Dipole sum rules for the m = 2 state of planar hydrogen, and the bounds that they give

In atomic units and the continuum, H = −½∇² − 1/r in the plane, and ψ is its nodeless state with m = 2, of energy E = −2/25. The operator W = x + iy raises its angular momentum by 1. Let w be the weights of the normalized Wψ on the levels of H, continuum included, and ω their energies above E, in units of 2|E|. From the sums t_k = Σw/ωᵏ, bound this channel's mean excitation energy I, defined by t₋₁ ln I = Σwω ln ω; and P = Σwω/(ω² − ν²), this channel's part of the response at the real frequency ν = 1/5. Bounds are rounded outwards. Widths are taken from the printed bounds; other table entries, intermediate steps and diagnostics use unrounded values.

With s = 2r/5, the reduced radial function of Wψ is g = s^(7/2) e⁻ˢ, with the moments ⟨s⁻²⟩ = 2/21, ⟨s⁻¹⟩ = 2/7, ⟨s⟩ = 4, ⟨s²⟩ = 18 and ⟨s³⟩ = 90. In its channel, K = (H − E)/(2|E|) acts as K sʲg = [(j + 1)sʲ⁻¹ − ½j(j + 6)sʲ⁻²]g. Its lowest levels are ω₁ = ½(1 − (5/7)²) = 12/49 and ω₂ = ½(1 − (5/9)²) = 28/81, and the continuum starts at ½. Since Kg = g/s, t₋₁ = 2/7 and t₋₂ = 2/21.

Inverse powers stay polynomial (Dalgarno–Lewis). Matching from the top power down gives K⁻¹g = (7/4 + s/2)g, K⁻²g = (259/48 + 37s/24 + s²/6)g and K⁻³g = (11095/576 + 1585s/288 + 101s²/144 + s³/24)g. So t₁ = 7/4 + 2 = 15/4, t₂ = ‖K⁻¹g‖²/‖g‖² = 49/16 + 7 + 9/2 = 233/16, and likewise t₃ = 11069/192, t₄ = 531809/2304 and t₅ = 25727093/27648. All sums to t₁₈ take 30 ms in exact arithmetic. They are moments in u = 1/ω, which lies between 0 and 49/12. Gauss's rule with k free nodes matches 2k moments, and Radau's, with one more node fixed, matches 2k + 1. If a function's next derivative keeps one sign, so does the error of either.

For I, −ln u has positive even derivatives, so Gauss's rule for the weights wω is too low. Those of −u ln u are negative, so the rule for wω² is too high. One node each gives t₋₁/t₀ = 2/7 ≤ I ≤ t₋₂/t₋₁ = 1/3. Two nodes are the roots of 7 − 23u/4 + u² and of 21/4 − 21u/4 + u². They put 0.0635 at 1.750 and 0.2222 at 4.000 in the first case, and 0.0337 at 1.344 and 0.0616 at 3.906 in the second.
k | last sum used | lower | upper | width/I
1 | t₀ | 0.285 | 0.334 | 16%
2 | t₂ | 0.3004 | 0.3032 | 0.93%
3 | t₄ | 0.30170 | 0.30213 | 0.14%
4 | t₆ | 0.301914 | 0.302013 | 0.033%
5 | t₈ | 0.301961 | 0.301992 | 0.010%
6 | t₁₀ | 0.301975 | 0.301986 | 0.0036%
The closed-form spectrum gives I = 0.301983 to six digits (uncertified).

P is the integral of v/(1 − v/25) over v = u², with weights wω whose moments are t₋₁, t₁, t₃, …; these rules are its Padé approximants. The mean is t₁/t₋₁ = 105/8, and the function is convex, so P ≥ (15/4)/(1 − 21/40) = 150/19 ≈ 7.894. The variance of v is 11333/384. All derivatives are positive, so a node at the end, 1/ω₁² = 2401/144, gives an upper bound. It takes the share 0.70093 and leaves the rest at 4.8082, so P ≤ (2/7)(0.70093×50.063 + 0.29907×5.9532) ≈ 10.54.
k | last sum used | Gauss | Radau | width/P
1 | t₃ | 7.8 | 10.6 | 27%
2 | t₇ | 10.382 | 10.467 | 0.81%
3 | t₁₁ | 10.4647 | 10.4660 | 0.012%
4 | t₁₅ | 10.465892 | 10.465904 | 0.00011%
The closed-form spectrum gives P = 10.4659 to six digits (uncertified).